Boundary terms in a cluster bound for the spinless t–V model on the diamond chain with flux π at n = 1/2

Spinless fermions move on an infinite one-dimensional lattice with sites A, B and C in each cell. Each cell's bonds, with the far end's cell offset in brackets, are A–B, A–C, B–A(1), with t = 1; C–A(1), with t = −1. Coordination numbers are 4 for A, and 2 for B and C.

  H = Σ_bonds [−t T_ij + V q_i q_j],

with T_ij = c†_i c_j + h.c. and q_i = n_i − ½. Here V = −0.5. There are n = 1/2 fermions per site, or 3/2 per cell, and e is the ground-state energy per site.

Take the cluster A0 B0 C0 A1 B1 C1 A2 B2 C2, with sites numbered 1 to 9 in that order. Sites are named by position, so B1 is site B of cell 1. Which equalities between the means of equivalent operators raise its lower bound on e most, starting from equal weights?

Bounds are rounded outwards (lower ones down, upper ones up), and a tiny safety margin can shift even round values. Gaps and percentages come from the printed numbers.

Averaging a ground state over the lattice's symmetries keeps its energy and gives equivalent terms equal means. The equivalent sites are B ~ C. Symmetries may change signs of c, so within a type a hopping on a bond of opposite t counts with a minus sign. So if a cluster operator h has the same total coefficient, for each type of term, as one cell of H, then 3e = ⟨h⟩, which is at least the lowest level λ of h over all sectors of particle number. Particle–hole symmetry makes a chemical potential unnecessary. A cluster's means refer to the lowest state of h, or to a mixture if there are several. The cluster has the bonds 12 13 24 34 45 46 57 67 78 79. Equal weights give
  h = −0.4(T_12 + T_13 + T_24 + T_45 + T_46 + T_57 + T_78 + T_79) + 0.4(T_34 + T_67) − 0.2(q_1 q_2 + q_1 q_3 + q_2 q_4 + q_3 q_4 + q_4 q_5 + q_4 q_6 + q_5 q_7 + q_6 q_7 + q_7 q_8 + q_7 q_9),
and e ≥ −0.677766. The largest sector has 126 states. Some of the means that should agree are (uncertified)
  T_12 0.705, T_13 0.705, T_24 0.501, −T_34 0.501, T_45 0.492, T_46 0.492, T_57 0.492, −T_67 0.492, T_78 0.496, T_79 0.496;
  q_1 q_2 −0.116, q_1 q_3 −0.116, q_2 q_4 −0.052, q_3 q_4 −0.052, q_4 q_5 −0.047, q_4 q_6 −0.047, q_5 q_7 −0.039, q_6 q_7 −0.039, q_7 q_8 −0.035, q_7 q_9 −0.035.

Upper bounds come from trial states. Uncorrelated sites, filled at random, have energy 0. A Hartree–Fock state with about equal densities on equivalent sites gives e ≤ −0.624999. Matrix-product states of bond dimension 16, 40 and 100 give e ≤ −0.627909, −0.629611 and −0.629613. Large domains of trial states with densities 1/3 and 2/3 give e ≤ −0.631240. A gap is the distance from a lower bound to −0.631240, relative to the energy 0.631240 gained over the uncorrelated sites.

If operators F and G are equivalent in the lattice, a multiple of F − G may be added to h, and the best one forces ⟨F⟩ = ⟨G⟩. The sign changes can also make a mean vanish. Such operators are left out here, although forcing them to zero may gain more than any of these relations. For the five types of operator whose means disagree most, among simple ones on up to three orbitals, imposing just the most violated relation gives
  T_12 − T_57, with mean 0.213: e ≥ −0.672649;
  q_8 T_69 + q_3 T_25, with mean 0.142: e ≥ −0.676448;
  q_9 T_68 − q_2 T_35, with mean 0.142: e ≥ −0.676448;
  −q_4 T_23 − q_1 T_23, with mean 0.137: e ≥ −0.656311;
  q_8 q_9 − q_2 q_3, with mean 0.123: e ≥ −0.676202.
Each step below makes such trials and keeps the best, reoptimizing all coefficients. An arrow is a translation, and ~ another symmetry.
step | F | G | their sites | ⟨F⟩, ⟨G⟩ before | both after | lower bound | its rise as a share of the starting gap
1 | −q_4 T_23 | q_1 T_23 | A1 B0 C0 ~ A0 B0 C0 | −0.131, −0.268 | −0.199 | −0.656311 | 46%
2 | q_8 q_9 | q_2 q_3 | B2 C2 → B0 C0 | 0.105, −0.012 | −0.009 | −0.654856 | 3.1%
3 | q_4 T_56 | −q_4 T_23 | A1 B1 C1 ~ A1 B0 C0 | −0.103, −0.197 | −0.160 | −0.650616 | 9.1%
4 | q_6 q_7 | q_1 q_3 | C1 A2 ~ A0 C0 | −0.045, −0.117 | −0.052 | −0.650258 | 0.8%
5 | q_5 q_7 | q_1 q_2 | B1 A2 ~ A0 B0 | −0.045, −0.178 | −0.076 | −0.640352 | 21%
6 | T_12 | T_79 | A0 B0 ~ A2 C2 | 0.573, 0.445 | 0.511 | −0.639098 | 2.7%
7 | −q_8 T_59 | q_9 T_68 | B2 B1 C2 ~ C2 C1 B2 | 0.124, −0.075 | 0.013 | −0.638757 | 0.7%
8 | T_13 | T_78 | A0 C0 ~ A2 B2 | 0.599, 0.436 | 0.533 | −0.635801 | 6.4%
9 | T_13 | −T_67 | A0 C0 ~ C1 A2 | 0.533, 0.462 | 0.501 | −0.634458 | 2.9%

At step 5 the largest mismatch, 0.426 between T_12 and T_13, would have gained 0.004114, against 0.009906 for the one kept. Steps 1, 2, 3 and 7 bring in operators that h did not contain. Rounded to three decimals, the final certificate adds to h
  0.274(−q_4 T_23 − q_1 T_23) + 0.023(q_8 q_9 − q_2 q_3) + 0.136(q_4 T_56 + q_4 T_23) − 0.085(q_6 q_7 − q_1 q_3) + 0.254(q_5 q_7 − q_1 q_2) + 0.135(T_12 − T_79) − 0.007(−q_8 T_59 − q_9 T_68) + 0.107(T_13 − T_78) + 0.144(T_13 + T_67).
With 0, 1, 2, … fermions the lowest levels are about −0.50, −1.27, −1.903, −1.904, −1.904, −1.904, −1.904, −1.903, −1.27, −0.50. The proved minimum gives e ≥ −1.903896/3 = −0.634632. A separate certificate, not shown, has less rounded coefficients, and its own minimum over all particle numbers gives −0.634458.

Optimizing the weights of H's terms imposes 18 relations and gives −0.631517. Whole families add to that:
family | more relations | lower bound | share of that gap closed
+ q_i q_j | 17 | −0.631333 | 66%
+ the families on up to two orbitals together | 23 | −0.631333 | 66%
+ the families on up to three orbitals together | 115 | −0.631277 | 87%
The single family's largest mismatch at the optimized weights is q_8 q_9 0.080 against q_5 q_6 0.041.
The family T_ij, with six relations, gains next to nothing alone and has no row. The last row includes 92 relations from families that were not tried alone. The last row took 6 s from a warm start, and the nine chosen relations reach 93% of its gain over their starting point.

Result: −0.631277 ≤ e ≤ −0.631240, a gap of 0.0059%. The lower bound comes from adding the families on up to three orbitals together, by a separate certificate that is not shown.